Raising a lower bound one operator at a time: 4 electrons in 5 orbitals of Ti(O)H⁻ with its Ti–O bond stretched to 1.85 Å

Ti(O)H⁻, linear at the metal, with its Ti–O bond stretched from 1.64 to 1.85 Å. It lies along z. Bond lengths in Å: Ti–H 1.73. We keep 4 electrons in 5 localized ROHF/def2-SVP orbitals of the triplet, and freeze the other 28. Filled in the mean field: 1 = σ(Ti–O). Half filled: 2 = dδ(Ti), 3 = sd(Ti). Empty: 4 = σ*(O–Ti–H), 5 = dxz(Ti).

Let a_p and b_p remove an up and a down electron from orbital p, and E_pq = a_p†a_q + b_p†b_q. Then H = Σ h_pq E_pq + ½ Σ (pq|rs) (E_pq E_rs − δ_qr E_ps) is defined by these rounded integrals, with h_pq = h_qp and (pq|rs) = (qp|rs) = (rs|pq). Any others are set to zero. That can drop small repulsion integrals, apart from their mean field, which we add to h. With that and the rounding, this H is only a model of the active space. Energies are in millihartree.
h11 = −1888, h22 = −1296, h33 = −1008, h44 = −882, h55 = −1307, h13 = 46, h14 = −38, h34 = −245
(11|11) = 801, (11|22) = 343, (11|33) = 287, (11|44) = 404, (11|55) = 400, (22|22) = 673, (22|33) = 411, (22|44) = 465, (22|55) = 582, (33|33) = 324, (33|44) = 342, (33|55) = 393, (44|44) = 429, (44|55) = 467, (55|55) = 597
(12|12) = 2, (13|13) = 9, (14|14) = 77, (15|15) = 8, (23|23) = 19, (24|24) = 16, (25|25) = 23, (34|34) = 63, (35|35) = 8, (45|45) = 12
(11|13) = 13, (11|14) = 134, (11|34) = 67, (22|13) = −39, (22|14) = −71, (22|34) = 139, (33|13) = −20, (33|14) = −37, (33|34) = 73, (44|13) = −25, (44|14) = −19, (44|34) = 103, (55|13) = −35, (55|14) = −48, (55|23) = −7, (55|24) = −5, (55|34) = 137
(12|23) = −3, (12|24) = −5, (13|14) = 18, (13|34) = −18, (14|34) = −23, (15|25) = −2, (15|35) = −2, (15|45) = −2, (23|24) = 10, (25|45) = 4, (35|45) = 5

E₀ is the lowest energy of this finite-basis H for 4 electrons with total spin 1. ⟨H⟩ is linear in the moments γ_pq = ⟨E_pq⟩ and Γ(pq|rs) = ⟨E_pq E_rs⟩ − δ_qr γ_ps, the spin-free one- and two-electron reduced density matrices (RDMs). As H is real, we can take the state to be real, with γ_pq = γ_qp and Γ(pq|rs) = Γ(rs|pq) = Γ(qp|sr). Minimizing ⟨H⟩ over all values of the moments that meet a chosen set of necessary conditions is a semidefinite program, and gives a lower bound (the variational 2-RDM method, or bootstrap).

Our operators are the excitations E_pq, the triplet excitations M_pq = √6 b_p†a_q, the singlet pairs S_pq = b_q a_p + b_p a_q, the triplet pairs T_pq = √6 a_q a_p, the hole pairs S† and T†, and c_p = √2 a_p and c†. The square roots only clear fractions. Averaging a state over all directions of its spin leaves γ and Γ unchanged, so we always do so, for trial states too. Then γ and Γ determine the averages of our operators' products. Normal ordering gives
⟨E_pq†E_rs⟩ = δ_pr γ_qs + Γ(qp|rs)
⟨M_pq†M_rs⟩ = 3δ_pr γ_qs − Γ(qp|rs) − 2Γ(qs|rp)
⟨S_pq†S_rs⟩ = Γ(pr|qs) + Γ(ps|qr)
⟨T_pq†T_rs⟩ = Γ(pr|qs) − Γ(ps|qr)
For holes, add 2δ_pq w_rs + 2δ_rs w_pq − δ_ps w_rq − δ_rq w_ps to each Γ(pq|rs), where w = δ − γ.

The N-representability conditions that we impose are:
- Sum rules, two for the number of electrons and one for the total spin: Σ γ_pp = 4, Σ_r Γ(pq|rr) = 3γ_pq and Σ Γ(pq|qp) = −4.
- Box bounds: 0 ≤ γ_pp ≤ 2, 0 ≤ Γ(pp|qq) ≤ 4, and any other γ is within ±1 and Γ within ±2.
- ⟨A†A⟩ ≥ 0 for each single operator A above.
- The square O†O has ⟨O†O⟩ ≥ 0 for every real combination O of the operators in a chosen basis, so that their moment matrix ⟨A†B⟩ is positive semidefinite. It has a block for each type of operator, and the constant 1 counts as type E. Complete blocks give the P (S, T), Q (S†, T†) and G (E, M) conditions.

This H is small enough to diagonalize, so we do that first. To make a trial state, we take the main kets of the exact lowest state, and optimize and round their amplitudes. This trial state, which we don't normalize, gives an upper bound. In its kets, pq creates the singlet pair a_p†b_q† + a_q†b_p†, pp creates a_p†b_p†, and a lone p creates a_p†.
ψ = 200|11 2 3⟩ − 8|44 2 3⟩ + 5|13 2 4⟩ + 4|44 1 2⟩ − 2|24 1 3⟩ + 2|33 2 4⟩ − |55 2 3⟩
Its energy is U ≈ −3642.680, and its correlation energy, counted from its first ket, is 4.7. The orbitals hold 1.99, 1.00, 1.00, 0.01 and 0.00 electrons. By the gap we mean U minus the lower bound, and by a gain or loss a rise or fall of the lower bound. We also solve with complete blocks beforehand, and use that bound and E₀ to judge our progress and decide when to stop.

We start with the operators that act only within orbitals {1, 2, 4, 5}:
Block E: all but E13, E23, E31, E32, E33, E34, E35, E43 and E53
Block M: all but M13, M23, M31, M32, M33, M34, M35, M43 and M53
Block S: all but S13, S23, S33, S34 and S35
Block S†: all but S13†, S23†, S33†, S34† and S35†
Block T: all but T13, T23, T34 and T35
Block T†: all but T13†, T23†, T34† and T35†
Block c: all but c3
Block c†: all but c3†
The bound is then −5445.

At each step we look for single operators or small groups that would rule out the current minimizer, and shortlist them, mainly by cheap estimates that use ψ. We try each candidate by solving again, and keep the one that raises the bound most per operator. Those that we show or work through are picked afterwards: the winner, and a sample that favours large gains and violations. Choices are made before rounding, and ties or very near ties are broken arbitrarily. Gains, losses and computed bounds follow from the rounded gaps, so a very small gain or loss shows as zero. Moments, matrix entries, weights and other diagnostics are each rounded from unrounded values, so they can disagree in the last digits, or show as zero when small. Numbers are computed in floating point unless they are called proved. Proved bounds are rounded outwards, and the windows between them come from the printed numbers, as do percentages. By the minimizer we mean the optimal moments, taken near their analytic centre if they aren't unique.

The dual solution is a certificate: it writes ⟨H⟩ as the bound plus nonnegative terms, such as weighted squares. A term's slack is its value in ψ, so the slacks add up to the gap and show where the bound, or ψ, falls short. In a tight certificate, an operator's square can therefore have a large weight only if the operator nearly annihilates ψ. A certificate's split into squares isn't unique, so squares that we quote in different places can come from different splits.

Step 1. The gap is 1802. We try 41 candidates, and show 11.
Terms with most slack, taking at most one from each block: 115(2 + Γ(22|34)) has 229; 111(2 + Γ(34|55)) has 221.
(a) The minimizer has Γ(34|55) = −2 (0.00 in ψ; coefficient 274 in ⟨H⟩, counting every term with this moment), γ44 = 0.00, γ55 = 0.00, Γ(34|43) = 0.00 and Γ(55|55) = 0.00. For O = E34 + E55,
⟨O†O⟩ = [γ44 + Γ(34|43)] + [γ55 + Γ(55|55)] + 2Γ(34|55) = 0.00 + 0.00 − 4.00 = −4.00, against less than 0.01 in ψ.
Adding E34 would constrain Γ(22|34), Γ(34|55), Γ(14|43), Γ(14|34) and 2 more, whose box-bound terms have slack 229 + 221 + 92 + 91 + 144 = 777. It gains 804.
(b) The minimizer has Γ(11|13) = −2 (0.00 in ψ; coefficient 26 in ⟨H⟩), γ13 = 1 (0.00 in ψ; coefficient 92 in ⟨H⟩), γ11 = 2.00, γ33 = 1.00, Γ(11|11) = 2.00, Γ(11|33) = 1.99 and Γ(13|31) = −1.00. For O = M11 − M13,
⟨O†O⟩ = [3γ11 − 3Γ(11|11)] + [3γ33 − 2Γ(11|33) − Γ(13|31)] − 2[3γ13 − 3Γ(11|13)] = 0.00 + 0.02 − 18.00 = −17.98, against less than 0.1 in ψ.
Adding M13 would constrain Γ(11|13), Γ(14|43), Γ(13|22), Γ(13|41) and 7 more, whose box-bound terms have slack 132 + 92 + 76 + 72 + 258 = 630. It gains 482.
(c) The minimizer has Γ(22|34) = −2 (0.00 in ψ; coefficient 278 in ⟨H⟩), Γ(23|42) = −2 (0.00 in ψ; coefficient 20 in ⟨H⟩), Γ(22|33) = 1.00, Γ(22|44) = 0.00, Γ(23|32) = −1.00 and Γ(24|42) = 0.00. For O = S23 + S24,
⟨O†O⟩ = [Γ(22|33) + Γ(23|32)] + [Γ(22|44) + Γ(24|42)] + 2[Γ(22|34) + Γ(23|42)] = 0.00 + 0.00 − 8.00 = −8.00, against less than 0.01 in ψ.
Adding S23 would constrain Γ(22|34), Γ(13|22), Γ(23|42) and Γ(12|23), whose box-bound terms have slack 229 + 76 + 40 + 12 = 357. It gains 104.
Gains from other candidates: E13 and E34 → 1334; E13, E34 and E43 → 1529; E53 → 61; M34 → 328; S34 → 264; S33† → 227; S34† → 180; T35 → 0.
We keep E34, which moves an electron from σ*(O–Ti–H) to sd(Ti). Since E34 takes an electron from the nearly empty σ*(O–Ti–H), it nearly annihilates ψ, and its square averages to only 0.0036 there. The new certificate has E34 in the square of E34 + 0.25 E22 + 0.24 E55 + 0.11 E44 + …, with weight 263, and its cross terms with E34 supply 128 of the coefficient 274 of Γ(34|55) in ⟨H⟩.

Step 2. The gap is 998. We try 39 candidates, and show 13.
(a) The minimizer has Γ(11|13) = −2 (0.00 in ψ; coefficient 26 in ⟨H⟩), γ13 = 1 (0.00 in ψ; coefficient 92 in ⟨H⟩), γ11 = 1.99, γ33 = 1.00, Γ(11|11) = 1.98, Γ(11|33) = 1.99 and Γ(13|31) = −1.00. For O = M11 − M13,
⟨O†O⟩ = [3γ11 − 3Γ(11|11)] + [3γ33 − 2Γ(11|33) − Γ(13|31)] − 2[3γ13 − 3Γ(11|13)] = 0.03 + 0.02 − 18.00 = −17.95, against less than 0.1 in ψ.
Adding M13 would constrain Γ(11|13), Γ(13|22), Γ(13|41), Γ(13|14) and 5 more, whose box-bound terms have slack 132 + 76 + 72 + 72 + 128 = 480. It gains 388.
(b) The minimizer has Γ(23|23) = −2 (0.00 in ψ; coefficient 19 in ⟨H⟩), γ22 = 1.00, Γ(22|22) = 0 and Γ(33|33) = 0. For O = S22† + S33†,
⟨O†O⟩ = [4 − 4γ22 + 2Γ(22|22)] + [4 − 4γ33 + 2Γ(33|33)] + 4Γ(23|23) = 0.00 + 0.00 − 8.00 = −8.00, against less than 0.01 in ψ.
Adding S33† would constrain Γ(34|34), Γ(13|43), Γ(23|23), Γ(13|13) and Γ(35|35), whose box-bound terms have slack 126 + 72 + 38 + 18 + 16 = 270. It gains 214.
(c) The minimizer has Γ(13|41) = −2 (0.00 in ψ; coefficient 36 in ⟨H⟩), γ44 = 0.01, Γ(11|34) = −0.22, Γ(33|44) = 0.01 and Γ(34|43) = 0.01. For O = M11 − M34,
⟨O†O⟩ = [3γ11 − 3Γ(11|11)] + [3γ44 − 2Γ(33|44) − Γ(34|43)] + 2[Γ(11|34) + 2Γ(13|41)] = 0.03 + 0.00 − 8.44 = −8.41, against 0.02 in ψ.
Adding M34 would constrain Γ(13|41), Γ(23|42), Γ(35|54) and Γ(13|44), whose box-bound terms have slack 72 + 40 + 20 + 20 = 152. It gains 156.
Gains from other candidates: E13 → 530; E23 and E32 → 208; E31 → 449; E35 → 56; M35 → 107; M43 → 110; M53 → 40; S13 → 163; S33 → 270; T34 → 20.
We keep E13, which moves an electron from sd(Ti) to σ(Ti–O). Since E13 puts an electron into the nearly full σ(Ti–O), it nearly annihilates ψ, and its square averages to only 0.0043 there. The new certificate has E13 in the square of E13 + 0.28 E11 − 0.16 E22 − 0.4 + …, with weight 117, and its cross terms with E13 supply −38 of the coefficient −78 of Γ(13|22) in ⟨H⟩.

Step 3. The gap is 468. We try 35 candidates.
Slack in each block or other part of the certificate, leaving out any that rounds to zero: box bounds 456, single operators 1, E 10, S 1.
The off-diagonal moments that lower the minimizer's energy most, relative to ψ, are Γ(34|34) = −2 (0.00 in ψ; coefficient 63 in ⟨H⟩), Γ(13|34) = 2 (0.05 in ψ; coefficient −36 in ⟨H⟩), Γ(23|24) = −2 (0.00 in ψ; coefficient 20 in ⟨H⟩) and Γ(23|42) = −2 (0.00 in ψ; coefficient 20 in ⟨H⟩).
As a check, we then solve for each operator not yet in block E, with these gains: E23 → 131; E31 → 90; E32 → 130; E33 → 0; E35 → 56; E43 → 195; E53 → 51.
And for each not yet in block M: M13 → 25; M23 → 79; M31 → 15; M32 → 61; M33 → 68; M34 → 62; M35 → 70; M43 → 35; M53 → 42.
And for each not yet in block S: S13 → 24; S23 → 53; S33 → 201; S34 → 63; S35 → 28.
And for each not yet in block S†: S13† → 21; S23† → 50; S33† → 145; S34† → 54; S35† → 14.
And for each not yet in block T: T13 → 0; T23 → 34; T34 → 2; T35 → 28.
And for each not yet in block T†: T13† → 0; T23† → 11; T34† → 0; T35† → 7.
The best of these is also the best of our candidates. We keep S33, which takes a singlet pair from sd(Ti).

In tables, O combines the new operators, and perhaps some already in the basis, so that its square has a negative average at the minimizer.

Step 4. The gap is 267.1. We try 35 candidates, and show 8.
Terms with most slack: 36(2 − Γ(13|34)) has 70; 20(2 + Γ(23|24)) has 40; 20(2 + Γ(23|42)) has 40.
Off the diagonal, the energy is lowered most by Γ(13|34) = 2 (0.05 in ψ; coefficient −36 in ⟨H⟩), Γ(23|24) = −2 (0.00 in ψ; coefficient 20 in ⟨H⟩) and Γ(23|42) = −2 (0.00 in ψ; coefficient 20 in ⟨H⟩).
The minimizer has Γ(23|24) = −2 (0.00 in ψ; coefficient 20 in ⟨H⟩), Γ(12|32) = 2 (0.00 in ψ; coefficient −6 in ⟨H⟩), Γ(13|34) = 2 (0.05 in ψ; coefficient −36 in ⟨H⟩), Γ(11|33) = 1.98, Γ(13|31) = −0.97, Γ(14|33) = −0.02, Γ(22|22) = 0, Γ(33|44) = 0.01 and Γ(34|43) = 0.01. For O = S22 + 0.9 S34 − 0.8 S13,
⟨O†O⟩ = 2Γ(22|22) + 0.81[Γ(33|44) + Γ(34|43)] + 0.64[Γ(11|33) + Γ(13|31)] + 3.6Γ(23|24) − 3.2Γ(12|32) − 1.44[Γ(13|34) + Γ(14|33)] = 0.00 + 0.02 + 0.65 − 7.20 − 6.40 − 2.85 = −15.78, against 0.6 in ψ.
Adding S13 and S34 would constrain Γ(13|34), Γ(23|24), Γ(35|45), Γ(12|32) and Γ(15|35), whose box-bound terms have slack 70 + 40 + 20 + 12 + 8 = 150. They gain 153.1, and separately they gain 21.5 and 60.8.
Other candidates:
add | O | ⟨O†O⟩ | in ψ | gain
E23 | E23 + E24 | −4.2 | <0.01 | 131.3
E32 | E12 − E32 | −4.0 | 0.01 | 129.8
M13 | M13 + M55 | −8.0 | 0.01 | 21.4
M35 | M35 − M54 | −12 | <0.1 | 69.3
M53 | M15 + 0.8 M53 | −7.7 | 1.9 | 41.0
S23 | S23 + S24 | −4.2 | <0.01 | 53.0
S13† | S13† − S22† | −8.0 | <0.01 | 19.8
We keep E23, which moves an electron from sd(Ti) to dδ(Ti).

Step 5. The gap is 135.8. We try 31 candidates, and show 9.
Off the diagonal, the energy is lowered most by Γ(13|34) = 2 (0.05 in ψ; coefficient −36 in ⟨H⟩), Γ(35|45) = −2 (0.00 in ψ; coefficient 10 in ⟨H⟩) and Γ(35|54) = −2 (0.00 in ψ; coefficient 10 in ⟨H⟩).
The minimizer has Γ(15|35) = 2 (0.00 in ψ; coefficient −4 in ⟨H⟩) and Γ(35|45) = −2 (0.00 in ψ; coefficient 10 in ⟨H⟩). For A = S13†, B = S34† and C = S55†,
⟨A†A⟩ = 2 − γ11 − γ33 + Γ(11|33) + Γ(13|31) = 0.03
⟨A†B⟩ = −γ14 + Γ(13|34) + Γ(14|33) = 2.00, ⟨B†B⟩ = 2 − γ33 − γ44 + Γ(33|44) + Γ(34|43) = 1.00
⟨A†C⟩ = 2Γ(15|35) = 4, ⟨B†C⟩ = 2Γ(35|45) = −4, ⟨C†C⟩ = 4 − 4γ55 + 2Γ(55|55) = 3.92
So O = A − 0.9B − 0.8C has ⟨O†O⟩ = −12, against 3.3 in ψ.
Adding S13† and S34† would constrain Γ(13|34), Γ(35|45) and Γ(15|35), whose box-bound terms have slack 70 + 20 + 8 = 98. They gain 92.1, and separately they gain 7.6 and 12.5.
Other candidates:
add | O | ⟨O†O⟩ | in ψ | gain
E31 | E34 − 0.8 E31 | −2.5 | 0.58 | 69.3
E32 | E24 + E32 | −0.23 | 0.003 | 2.1
E43 | E13 − 0.8 E43 | −2.5 | 0.56 | 69.8
M33 | M14 + 0.7 M33 | −4.1 | 1.4 | 68.4
M35 | M35 − M54 | −12 | <0.1 | 55.0
M53 | M15 + 0.8 M53 | −7.7 | 1.9 | 41.9
S13, S34 | S55 + 0.9 S34 − 0.8 S13 | −16 | 0.6 | 101.6
T35 | T35 − T45 | −3.9 | <0.01 | 27.6
We keep E43, which moves an electron from sd(Ti) to σ*(O–Ti–H).

Step 6. The gap is 66.0. We try 28 candidates, and show 12.
(a) The minimizer has Γ(35|45) = −2 (0.00 in ψ; coefficient 10 in ⟨H⟩), γ44 = 0.01, γ55 = 0.02, Γ(33|55) = 0.02, Γ(35|53) = −0.02, Γ(44|55) = 0.01 and Γ(45|54) = −0.01. For O = M35 − M54,
⟨O†O⟩ = [3γ55 − 2Γ(33|55) − Γ(35|53)] + [3γ44 − 2Γ(44|55) − Γ(45|54)] + 6Γ(35|45) = 0.04 + 0.02 − 12.00 = −11.94, against less than 0.1 in ψ.
Adding M35 would constrain Γ(35|45), Γ(35|54), Γ(15|35) and Γ(15|53), whose box-bound terms have slack 20 + 20 + 8 + 8 = 56. It gains 55.3.
(b) For O = E35 + E54,
⟨O†O⟩ = [γ55 + Γ(35|53)] + [γ44 + Γ(45|54)] + 2Γ(35|45) = 0.00 + 0.00 − 4.00 = −4.00, against 0.01 in ψ.
Adding E35 would constrain Γ(35|45), Γ(35|54), Γ(15|35) and Γ(15|53), whose box-bound terms have slack 20 + 20 + 8 + 8 = 56. It gains 55.9.
(c) The minimizer has Γ(15|53) = 2 (0.00 in ψ; coefficient −4 in ⟨H⟩). For A = T15† and B = T35†,
⟨A†A⟩ = 6 − 3γ11 − 3γ55 + Γ(11|55) − Γ(15|51) = 0.04
⟨A†B⟩ = −3γ13 + Γ(13|55) − Γ(15|53) = −1.83, ⟨B†B⟩ = 6 − 3γ33 − 3γ55 + Γ(33|55) − Γ(35|53) = 2.98
So O = A + 0.5B has ⟨O†O⟩ = −1.0, against 0.76 in ψ.
Adding T35† would constrain Γ(35|54) and Γ(15|53), whose box-bound terms have slack 20 + 8 = 28. It gains 5.8.
Gains from other candidates: E53 → 50.4; M13 → 11.2; M31 → 10.5; M43 → 18.3; M53 → 43.6; S35 → 28.1; S33† → 0.7; S35† → 14.0; T35 → 27.6.
We keep E35, which moves an electron from dxz(Ti) to sd(Ti).

Step 7. The gap is 10.12. We try 25 candidates.
Off the diagonal, the energy is lowered most by Γ(22|34) = −0.033 (0.001 in ψ; coefficient 278 in ⟨H⟩), Γ(11|34) = −0.06 (0.00 in ψ; coefficient 134 in ⟨H⟩) and Γ(13|14) = −0.21 (−0.01 in ψ; coefficient 36 in ⟨H⟩).
As a check, we then solve for each operator not yet in block E, with these gains: E31 → 4.97; E32 → 2.31; E33 → 0.00; E53 → 0.14.
And for each not yet in block M: M13 → 3.24; M23 → 0.00; M31 → 2.63; M32 → 0.64; M33 → 0.82; M34 → 0.96; M35 → 0.00; M43 → 0.31; M53 → 0.00.
And for each not yet in block S: S13 → 0.61; S23 → 0.05; S34 → 3.61; S35 → 0.20.
And for each not yet in block S†: S13† → 0.13; S23† → 0.29; S33† → 0.63; S34† → 3.39; S35† → 0.12.
And for each not yet in block T: T13 → 0.10; T23 → 0.00; T34 → 0.00; T35 → 0.00.
And for each not yet in block T†: T13† → 0.12; T23† → 0.00; T34† → 0.00; T35† → 0.00.
The best of these is also the best of our candidates. We keep E31, which moves an electron from σ(Ti–O) to sd(Ti). The new certificate has E31 in the square of E14 − 0.64 E34 + 0.09 E31 + 0.65 + …, with weight 157, and its cross terms with E31 supply 30 of the coefficient 36 of Γ(13|14) in ⟨H⟩.

If a square averages to −v at the minimizer, forcing it up to zero should raise the bound by about kv²/2, where k is its stiffness. A new operator often gains more than that, since it allows other squares too. One extra solve gives the stiffness of every square: 1/k = gᵀ(∇²Φ)⁻¹g, where g is the gradient of that average with respect to the independent moments, and Φ = −μ Σ log det is the interior-point solver's barrier, summed over the blocks and scalar inequalities, at the central path's point with μ = gap/200. These estimates can be a poor guide, so we leave them out at steps where box bounds account for much of the gap, and out of a step's table, or its set of worked examples, if that has an estimate far above the gap.

Step 8. The gap is 5.15. We try 20 candidates, and show 9.
Terms with most slack: the square of E14 − 0.48 E34 + 0.34 E13 − 0.3 E22 + … with weight 183 has 1.7; the square of M11 + 0.84 M44 − 0.82 M14 − 0.24 M55 + … with weight 35 has 0.5.
(a) The minimizer has Γ(23|24) = −0.13 (0.00 in ψ; coefficient 20 in ⟨H⟩). For A = S22†, B = S11† and C = S34†,
⟨A†A⟩ = 4 − 4γ22 + 2Γ(22|22) = 0.057
⟨A†B⟩ = 2Γ(12|12) = 0.000, ⟨B†B⟩ = 4 − 4γ11 + 2Γ(11|11) = 0.013
⟨A†C⟩ = 2Γ(23|24) = −0.260, ⟨B†C⟩ = 2Γ(13|14) = −0.09, ⟨C†C⟩ = 2 − γ33 − γ44 + Γ(33|44) + Γ(34|43) = 1.00
So O = A + 0.8B + 0.3C has ⟨O†O⟩ = −0.044, against 0.085 in ψ.
Adding S34† would give the enlarged matrix the lowest eigenvalue −0.032, whose eigenvector's square has stiffness 510, which suggests a gain of 0.26. It gains 0.47.
(b) The minimizer has Γ(23|24) = −0.13 (0.00 in ψ; coefficient 20 in ⟨H⟩), Γ(22|22) = 0, Γ(33|44) = 0.00 and Γ(34|43) = 0.00. For O = S22 + S34,
⟨O†O⟩ = 2Γ(22|22) + [Γ(33|44) + Γ(34|43)] + 4Γ(23|24) = 0.00 + 0.00 − 0.52 = −0.52, against 0.003 in ψ.
Adding S34 would give eigenvalue −0.26 and stiffness 55, so we expect 1.9. It gains 1.74.
(c) The minimizer has γ22 = 0.99, γ44 = 0.01, Γ(23|32) = −0.98 and Γ(24|42) = −0.01. For O = E24 + E32,
⟨O†O⟩ = [γ44 + Γ(24|42)] + [γ22 + Γ(23|32)] + 2Γ(23|24) = 0.00 + 0.01 − 0.26 = −0.25, against 0.003 in ψ.
Adding E32 would give eigenvalue −0.14 and stiffness 210, so we expect 2.1. It gains 1.65.
Gains from other candidates: M13 → 1.39; M31 → 0.20; M33 → 0.27; S13† → 0.28; S33† → 0.01; T34 → 0.28.
We keep S34, which takes a singlet pair from sd(Ti) and σ*(O–Ti–H).

Step 9. The gap is 3.41. We try 20 candidates, and show 8.
Terms with most slack: the square of E14 − 0.48 E34 + 0.39 E13 − 0.29 E22 + … with weight 178 has 1.3; the square of M11 + 0.96 M44 − 0.86 M14 − 0.35 M55 + … with weight 32 has 0.5.
(a) The minimizer has Γ(14|34) = 0.06 (0.02 in ψ; coefficient −46 in ⟨H⟩) and Γ(14|14) = −0.104 (−0.080 in ψ; coefficient 77 in ⟨H⟩). For A = M14, B = M43 and C = M41,
⟨A†A⟩ = 3γ44 − 2Γ(11|44) − Γ(14|41) = 0.0185
⟨A†B⟩ = −3Γ(14|34) = −0.173, ⟨B†B⟩ = 3γ33 − 2Γ(33|44) − Γ(34|43) = 2.98
⟨A†C⟩ = −3Γ(14|14) = 0.311, ⟨B†C⟩ = 3γ13 − 2Γ(13|44) − Γ(14|43) = −0.06, ⟨C†C⟩ = 3γ11 − 2Γ(11|44) − Γ(14|41) = 5.96
So O = A + 0.06B − 0.05C has ⟨O†O⟩ = −0.0074, against 0.0084 in ψ.
Adding M43 would give eigenvalue −0.0085 and stiffness 4900, so we expect 0.18. It gains 0.30.
(b) The minimizer has Γ(14|43) = −0.006 (−0.001 in ψ; coefficient −46 in ⟨H⟩), Γ(13|44) = 0.007 (0.002 in ψ; coefficient −50 in ⟨H⟩), Γ(14|41) = 0.002 (−0.002 in ψ; coefficient 77 in ⟨H⟩), Γ(11|44) = 0.002, Γ(33|44) = 0.006 and Γ(34|43) = 0.000. For O = T14 − 0.8 T34,
⟨O†O⟩ = [Γ(11|44) − Γ(14|41)] + 0.64[Γ(33|44) − Γ(34|43)] − 1.6[Γ(13|44) − Γ(14|43)] = 0.0000 + 0.0038 − 0.0208 = −0.0170, against 0.0030 in ψ.
Adding T34 would give eigenvalue −0.010 and stiffness 5300, so we expect 0.27. It gains 0.32.
(c) The minimizer has Γ(12|23) = 0.07 (0.00 in ψ; coefficient −6 in ⟨H⟩). For A = E12 and B = E32,
⟨A†A⟩ = γ22 + Γ(12|21) = 0.00
⟨A†B⟩ = Γ(12|23) = 0.069, ⟨B†B⟩ = γ22 + Γ(23|32) = 0.00
So O = A − B has ⟨O†O⟩ = −0.14, against 0.005 in ψ.
Adding E32 would give eigenvalue −0.067 and stiffness 120, so we expect 0.27. It gains 0.23.
Gains from other candidates: M13 → 1.17; M33 → 0.32; S13 → 0.88; S23† → 0.22; T13† → 0.01.
We keep M13, which moves an electron from sd(Ti) to σ(Ti–O) and flips its spin.

Step 10. The gap is 2.237. We try 21 candidates, and show 9.
Slack by part: single operators 0.02, E 1.31, M 0.51, S 0.29, S† 0.11.
(a) The minimizer has Γ(15|35) = 0.08 (0.00 in ψ; coefficient −4 in ⟨H⟩). For A = E15 and B = E53,
⟨A†A⟩ = γ55 + Γ(15|51) = 0.0003
⟨A†B⟩ = Γ(15|35) = 0.078, ⟨B†B⟩ = γ33 + Γ(35|53) = 1.00
So O = A − 0.1B has ⟨O†O⟩ = −0.0053, against 0.010 in ψ.
Adding E53 would give eigenvalue −0.0061 and stiffness 3800, so we expect 0.071. It gains 0.141.
(b) The minimizer has Γ(15|35) = 0.078 (0.00 in ψ; coefficient −4 in ⟨H⟩), Γ(11|33) = 1.99, Γ(13|31) = −0.99 and Γ(55|55) = 0.000. For O = S55 − 0.2 S13,
⟨O†O⟩ = 2Γ(55|55) + 0.04[Γ(11|33) + Γ(13|31)] − 0.8Γ(15|35) = 0.000 + 0.040 − 0.062 = −0.022, against 0.040 in ψ.
Adding S13 would give eigenvalue −0.036 and stiffness 230, so we expect 0.15. It gains 0.449.
Gains from other candidates: E32 → 0.045; M31 → 0.055; M34 → 0.434; M53 → 0.101; S35 → 0.046; S13† → 0.118; T13† → 0.021.
We keep S13, which takes a singlet pair from σ(Ti–O) and sd(Ti). The new certificate has S13 in the square of S44 + 0.27 S55 + 0.24 S33 − 0.05 S13 + …, with weight 73, and its cross terms with S13 supply −15 of the coefficient −46 of Γ(14|34) in ⟨H⟩.

Step 11. The gap is 1.788. We try 15 candidates, and show 8.
(a) The minimizer has Γ(44|44) = 0.0067 (0.0040 in ψ) and Γ(33|44) = 0.010 (0.005 in ψ). For A = M44, B = M34 and C = M41,
⟨A†A⟩ = 3γ44 − 3Γ(44|44) = 0.0024
⟨A†B⟩ = −3Γ(34|44) = −0.0066, ⟨B†B⟩ = 3γ44 − 2Γ(33|44) − Γ(34|43) = 0.006
⟨A†C⟩ = 3γ14 − 3Γ(14|44) = −0.06, ⟨B†C⟩ = −3Γ(14|34) = −0.07, ⟨C†C⟩ = 3γ11 − 2Γ(11|44) − Γ(14|41) = 5.98
So O = A + 0.8B + 0.02C has ⟨O†O⟩ = −0.0066, against 0.0037 in ψ.
Adding M34 would give eigenvalue −0.0060 and stiffness 6300, so we expect 0.11. It gains 0.300.
(b) The minimizer has γ34 = 0.009 (0.001 in ψ; coefficient −490 in ⟨H⟩). For A = T14† and B = T13†,
⟨A†A⟩ = 6 − 3γ11 − 3γ44 + Γ(11|44) − Γ(14|41) = 0.0013
⟨A†B⟩ = −3γ34 + Γ(11|34) − Γ(13|41) = −0.0048, ⟨B†B⟩ = 6 − 3γ11 − 3γ33 + Γ(11|33) − Γ(13|31) = 0.0057
So O = A + 0.6B has ⟨O†O⟩ = −0.0024, against 0.0020 in ψ.
Adding T13† would give eigenvalue −0.0018 and stiffness 16000, so we expect 0.026. It gains 0.036.
Gains from other candidates: E32 → 0.079; M33 → 0.082; M43 → 0.098; S23† → 0.070; S33† → 0.016; S34† → 0.063.
We keep M34, which moves an electron from σ*(O–Ti–H) to sd(Ti) and flips its spin.

Step 12. The gap is 1.488. We try 12 candidates, and show 6.
Slack by part: single operators 0.01, E 0.75, M 0.35, S 0.23, S† 0.15.
add | lowest eigenvector of the enlarged matrix | eigenvalue −v | eigenvector's square in ψ | k | kv²/2 | gain
E32 | 0.7 E12 − 0.7 E32 − 0.03 E14 − 0.03 E42 + … | −0.027 | 0.0021 | 140 | 0.051 | 0.068
M31 | 0.5 M34 + 0.5 M44 + 0.4 M11 + 0.025 M31 + … | −0.0013 | 0.0027 | 44000 | 0.037 | 0.065
M33 | M14 + 0.1 M13 + 0.07 M44 + 0.04 M33 + … | −0.0045 | 0.0035 | 14000 | 0.14 | 0.199
S23 | 0.7 S23 + 0.7 S55 − 0.2 S33 + 0.05 S24 + … | −0.0066 | 0.0014 | 6.2 | <0.001 | 0.045
S23† | 0.7 S23† − 0.7 S12† + 0.04 S22† + 0.03 S24† + … | −0.026 | 0.0022 | 140 | 0.047 | 0.064
S34† | S11† + 0.2 S14† + 0.05 S44† + 0.022 S34† + … | −0.00048 | 0.00059 | 110000 | 0.013 | 0.032
We keep M33, which flips the spin in sd(Ti).

Step 13. The gap is 1.289. We try 13 candidates.
As a check, we then solve for each operator not yet in block E, with these gains: E32 → 0.115; E33 → 0.000; E53 → 0.001.
And for each not yet in block M: M23 → 0.000; M31 → 0.041; M32 → 0.000; M35 → 0.000; M43 → 0.174; M53 → 0.000.
And for each not yet in block S: S23 → 0.099; S35 → 0.001.
And for each not yet in block S†: S13† → 0.035; S23† → 0.104; S33† → 0.020; S34† → 0.035; S35† → 0.000.
The same check in block T gives only gains that round to zero.
The best of these is also the best of our candidates. We keep M43, which moves an electron from sd(Ti) to σ*(O–Ti–H) and flips its spin. The new certificate has M43 in the square of M14 − 0.43 M11 + 0.42 M13 + 0.019 M43 + …, with weight 109, and its cross terms with M43 supply −13 of the coefficient −46 of Γ(14|34) in ⟨H⟩.

Steps 14 and 15, showing only what we keep:
step | gap | add | O | ⟨O†O⟩ | in ψ | gain
14 | 1.115 | E32 | E12 − E32 | −0.12 | 0.005 | 0.138
15 | 0.977 | M31 | M44 + 0.7 M34 − 0.2 M14 + 0.03 M41 + 0.02 M31 | −0.00071 | 0.0029 | 0.128

With 15 operators added, the bound is −3643.529 and the gap is 0.849. We stop here, because little is left to gain in this way.

To judge what completing one block would gain, we can add up kv²/2 over the negative eigenvectors that it would have at the last minimizer:
block | lowest eigenvalue | Σ kv²/2 | gain
E | −0.000087 | <0.001 | 0.002
M | −0.00036 | <0.001 | 0.001
S | −0.023 | 0.001 | 0.072
S† | −0.0090 | 0.017 | 0.155
T | −0.000016 | <0.001 | 0.000
T† | 0.0005 | 0 | 0.000
Completing every block, which gives all of P, Q and G, would leave a gap of 0.624. Adding the T1 and T2 conditions as well, ⟨O†O + OO†⟩ ≥ 0 for every cubic O, would leave 0.076.

To see which of the first 14 choices still matter, we take each out of the final basis in turn:
operators | gain when added | loss if removed now
E34 | 804 | 0.401
E13 | 530 | 2.040
S33 | 201 | 19.05
E23 | 131.3 | 1.163
E43 | 69.8 | 0.369
E35 | 55.9 | 0.000
E31 | 4.97 | 0.356
S34 | 1.74 | 0.048
M13 | 1.17 | 0.301
S13 | 0.449 | 0.205
M34 | 0.300 | 0.196
M33 | 0.199 | 0.431
M43 | 0.174 | 0.254
E32 | 0.138 | 0.198

Every eigenstate is also stationary, with ⟨[H, E_pq]⟩ = 0, which is linear in the same moments.
This is what the most violated of these conditions would have gained at step 6, where the gap was 66.0 and our choice gained 55.9:
condition | value at the minimizer | gain
⟨[H, E13]⟩ = 0 | −9.0 | 0.0
⟨[H, E14]⟩ = 0 | −55 | 1.1
⟨[H, E23]⟩ = 0 | −24 | 0.0
⟨[H, E34]⟩ = 0 | 47 | 1.5
Imposing them for all p and q gains 3.5 at that step, 0.001 with the final basis, and 0.000 with complete blocks.

The sum-of-squares certificate for the conditions that we chose, rounded to rational numbers and verified in exact arithmetic, proves E₀ ≥ −3643.529. These are some of its main squares:
weight | operator | slack
160 | M14 − 0.29 M11 + 0.29 M13 − 0.14 M44 + … | 0.13
119 | E11 + 0.83 E44 + 0.59 E34 − 1.84 + … | 0.09
96 | S11† + 0.05 S44† + … | 0.07
89 | E22 + 0.72 E34 + 0.51 E55 − 1.01 + … | 0.17
60 | E14 + 0.81 E13 − 0.2 E44 − 0.07 E43 + … | 0.08
30 | M44 − 0.49 M11 + 0.49 M34 + 0.23 M13 + … | 0.08
The sum E11 + E44 counts the electrons in σ(Ti–O) and σ*(O–Ti–H) together, and that number fluctuates much less than its parts: its variance is 0.00060 in ψ, against 0.0087 for E11 alone.
To see why S11† and S44† go together, note that S11†|44 2 3⟩ = S44†|11 2 3⟩. These kets have amplitudes −8 and 200 in ψ, so they cancel in S11† + 0.04 S44†. Its square averages to 0.00050 in ψ, against 0.0069 for S11† alone.
Note that E22|11 2 3⟩ = |11 2 3⟩. So this ket of ψ is annihilated by E22 − 1. Its square averages to 0 in ψ, against 1.0 for E22 alone.

With the trial state, we have proved −3643.529 ≤ E₀ ≤ −3642.679, a window of 0.850, or 18% of ψ's correlation energy. Our earlier diagonalization gave E₀ ≈ −3642.744, so the lower bound is off by 0.785 and the upper by 0.065.